The order of the low levels of Li₂H₂⁶⁺ (R × 3R/2 rectangle, R = 1.25 bohr)

Two electrons move in the continuum around fixed nuclei: Li(1), H(1), H(2) and Li(2) go round a rectangle, whose side Li(1)–H(1) is R and whose side H(1)–H(2) is 3R/2, where R = 1.25. In atomic units Ĥ = h₁ + h₂ + 1/r₁₂, with h = −∇²/2 − 3/r_Li(1) − 1/r_H(1) − 1/r_H(2) − 3/r_Li(2). Energies omit the nuclear repulsion, 2·3/1.25 + 1/1.875 + 9/1.875 + 2·3/2.253 ≈ 12.796. The point group is C2v, with Li(1) at (0, −0.94, −0.31), H(1) at (0, −0.94, 0.94), H(2) at (0, 0.94, 0.94) and Li(2) at (0, 0.94, −0.31). Levels are numbered 1¹A₁, 2¹A₁, … in each sector. How much of their order can be proved?

Bounds are rounded outwards (lower ones down, upper ones up). Gaps come from the printed numbers.

The states of h below −1.55 are counted by the eigenvalues above 1 of its Birman–Schwinger kernel. Expanding that in 2024 Sturmians, with a bound on the rest, shows that eigenvalue number 28 is at most 0.977, so there are only 27: 11×a₁ + 7×b₂ + 6×b₁ + 3×a₂. Gaussian orbitals |i⟩ approximate those, and 4×a₁ + 4×b₂ + 3×b₁ + a₂ more allow for correlation. Bounds on their residuals prove h ≥ Σ eᵢ|i⟩⟨i| − 1.55(1 − P), where P projects on all 39. These are the main ones used below, with their radius about the centre of charge, their mean inverse distance from each kind of centre (which shows where they sit) and their e:

orbital | √⟨r²⟩ | ⟨1/r_Li(1)⟩ | ⟨1/r_H(1)⟩ | e
1a₁ | 1.07 | 1.71 | 0.65 | −7.520
1b₂ | 1.12 | 1.82 | 0.64 | −7.251
2a₁ | 1.30 | 0.81 | 0.98 | −4.506
3a₁ | 1.34 | 0.93 | 0.61 | −3.911
1b₁ | 1.4 | 0.74 | 0.59 | −3.870
2b₂ | 1.6 | 0.73 | 1.04 | −3.784
4a₁ | 2.0 | 0.68 | 0.50 | −3.266

Without repulsion a configuration has its bare energy, the sum of its e. A state with an electron outside P is only known to lie above −7.520 − 1.55 = −9.070, a ceiling on every bound from these orbitals. Bazley's projection restores part of the repulsion: by Cauchy–Schwarz, 1/r₁₂ is at least the operator that is (Q r₁₂ Q)⁻¹ on a set Q of configurations and 0 elsewhere, so that replacement lowers every level. Here Q holds all 1521 products, and the true Ĥ in the same space gives upper bounds (22 s). Each gap is relative to the level's distance below the one-electron ion at −7.513.

level | leading configuration (uncertified) | its bare energy | lower | upper | gap
1¹A₁ | (1a₁)² 71% | −7.520 − 7.520 = −15.040 | −14.285 | −14.260 | 0.37%
1³B₂ | 1a₁ 1b₂ over 99% | −7.520 − 7.251 = −14.771 | −14.219 | −14.199 | 0.30%
1¹B₂ | 1a₁ 1b₂ 96% | −7.520 − 7.251 = −14.771 | −13.210 | −13.042 | 3.0%
2¹A₁ | (1b₂)² 69% | −7.251 − 7.251 = −14.502 | −13.136 | −12.974 | 3.0%
1³A₁ | 1a₁ 2a₁ 96% | −7.520 − 4.506 = −12.026 | −11.395 | −11.374 | 0.54%
3¹A₁ | 1a₁ 2a₁ 90% | −7.520 − 4.506 = −12.026 | −11.312 | −11.271 | 1.1%
2³B₂ | 1b₂ 2a₁ 91% | −7.251 − 4.506 = −11.757 | −11.142 | −11.122 | 0.55%
2¹B₂ | 1b₂ 2a₁ 77% | −7.251 − 4.506 = −11.757 | −11.116 | −11.089 | 0.76%
1³B₁ | 1a₁ 1b₁ 97% | −7.520 − 3.870 = −11.390 | −10.754 | −10.738 | 0.50%
2³A₁ | 1a₁ 3a₁ 93% | −7.520 − 3.911 = −11.431 | −10.729 | −10.697 | 1.0%
1¹B₁ | 1a₁ 1b₁ 94% | −7.520 − 3.870 = −11.390 | −10.695 | −10.669 | 0.82%
3³B₂ | 1a₁ 2b₂ 86% | −7.520 − 3.784 = −11.304 | −10.677 | −10.651 | 0.83%
4¹A₁ | 1a₁ 3a₁ 90% | −7.520 − 3.911 = −11.431 | −10.600 | −10.512 | 2.9%
3¹B₂ | 1a₁ 2b₂ 75% | −7.520 − 3.784 = −11.304 | −10.570 | −10.500 | 2.3%
1³A₂ | 1b₂ 1b₁ 91% | −7.251 − 3.870 = −11.121 | −10.495 | −10.478 | 0.57%
1¹A₂ | 1b₂ 1b₁ 85% | −7.251 − 3.870 = −11.121 | −10.495 | −10.476 | 0.64%
4³B₂ | 1b₂ 3a₁ 93% | −7.251 − 3.911 = −11.162 | −10.441 | −10.403 | 1.3%
3³A₁ | 1b₂ 2b₂ 91% | −7.251 − 3.784 = −11.035 | −10.415 | −10.385 | 1.0%
4¹B₂ | 1b₂ 3a₁ 89% | −7.251 − 3.911 = −11.162 | −10.357 | −10.280 | 2.8%
5¹A₁ | 1b₂ 2b₂ 81% | −7.251 − 3.784 = −11.035 | −10.340 | −10.288 | 1.9%
4³A₁ | 1a₁ 4a₁ 93% | −7.520 − 3.266 = −10.786 | −10.253 | −10.235 | 0.66%

The same calculation puts every other level at −10.211 or above, so exactly 11·1 + 10·3 = 41 states lie lower, counting each level's spin and spatial degeneracy. The proved order is 1¹A₁ < 1³B₂ < {1¹B₂, 2¹A₁} < 1³A₁ < 3¹A₁ < 2³B₂ < 2¹B₂ < 1³B₁ < 2³A₁ < {1¹B₁, 3³B₂} < {4¹A₁, 3¹B₂} < {1³A₂, 1¹A₂} < {4³B₂, 3³A₁} < {4¹B₂, 5¹A₁} < 4³A₁, with overlapping enclosures in braces. Repulsion puts 3³A₁ below 4¹B₂, although 1b₂ 2b₂ starts 0.127 above 1b₂ 3a₁.

Separate Temple–Lehmann bounds with correlated Gaussians narrow 1¹A₁ to [−14.2614529, −14.2614092], 1³B₂ to [−14.20005899, −14.20005158], 1¹B₂ to [−13.0560142, −13.0559733] and 2¹A₁ to [−12.98653, −12.98636]. That sharpens the order to 1¹A₁ < 1³B₂ < 1¹B₂ < 2¹A₁ < 1³A₁ < 3¹A₁ < 2³B₂ < 2¹B₂ < 1³B₁ < 2³A₁ < {1¹B₁, 3³B₂} < {4¹A₁, 3¹B₂} < {1³A₂, 1¹A₂} < {4³B₂, 3³A₁} < {4¹B₂, 5¹A₁} < 4³A₁.

Where one configuration makes up at least half of both a triplet and a singlet of the same symmetry, the best of these enclosures test Hund's rule. The means are those of the pure configuration in each spin:

configuration | levels | ⟨r₁₂⟩ | ⟨1/r₁₂⟩ | singlet − triplet | lower level
1a₁ 1b₂ | 1³B₂, 1¹B₂ | 1.90, 0.736 | 0.561, 1.86 | [1.14403738, 1.14408569] | triplet
1a₁ 2a₁ | 1³A₁, 3¹A₁ | 1.71, 1.59 | 0.680, 0.834 | [0.062, 0.124] | triplet
1b₂ 2a₁ | 2³B₂, 2¹B₂ | 1.71, 1.66 | 0.678, 0.807 | [0.006, 0.053] | triplet
1a₁ 1b₁ | 1³B₁, 1¹B₁ | 1.71, 1.59 | 0.685, 0.798 | [0.043, 0.085] | triplet
1a₁ 3a₁ | 2³A₁, 4¹A₁ | 1.55, 1.47 | 0.766, 0.969 | [0.097, 0.217] | triplet
1a₁ 2b₂ | 3³B₂, 3¹B₂ | 1.87, 1.83 | 0.639, 0.736 | [0.081, 0.177] | triplet
1b₂ 1b₁ | 1³A₂, 1¹A₂ | 1.69, 1.67 | 0.693, 0.758 | [−0.017, 0.019] | undecided
1b₂ 3a₁ | 4³B₂, 4¹B₂ | 1.62, 1.46 | 0.765, 0.933 | [0.046, 0.161] | triplet
1b₂ 2b₂ | 3³A₁, 5¹A₁ | 1.92, 1.83 | 0.630, 0.747 | [0.045, 0.127] | triplet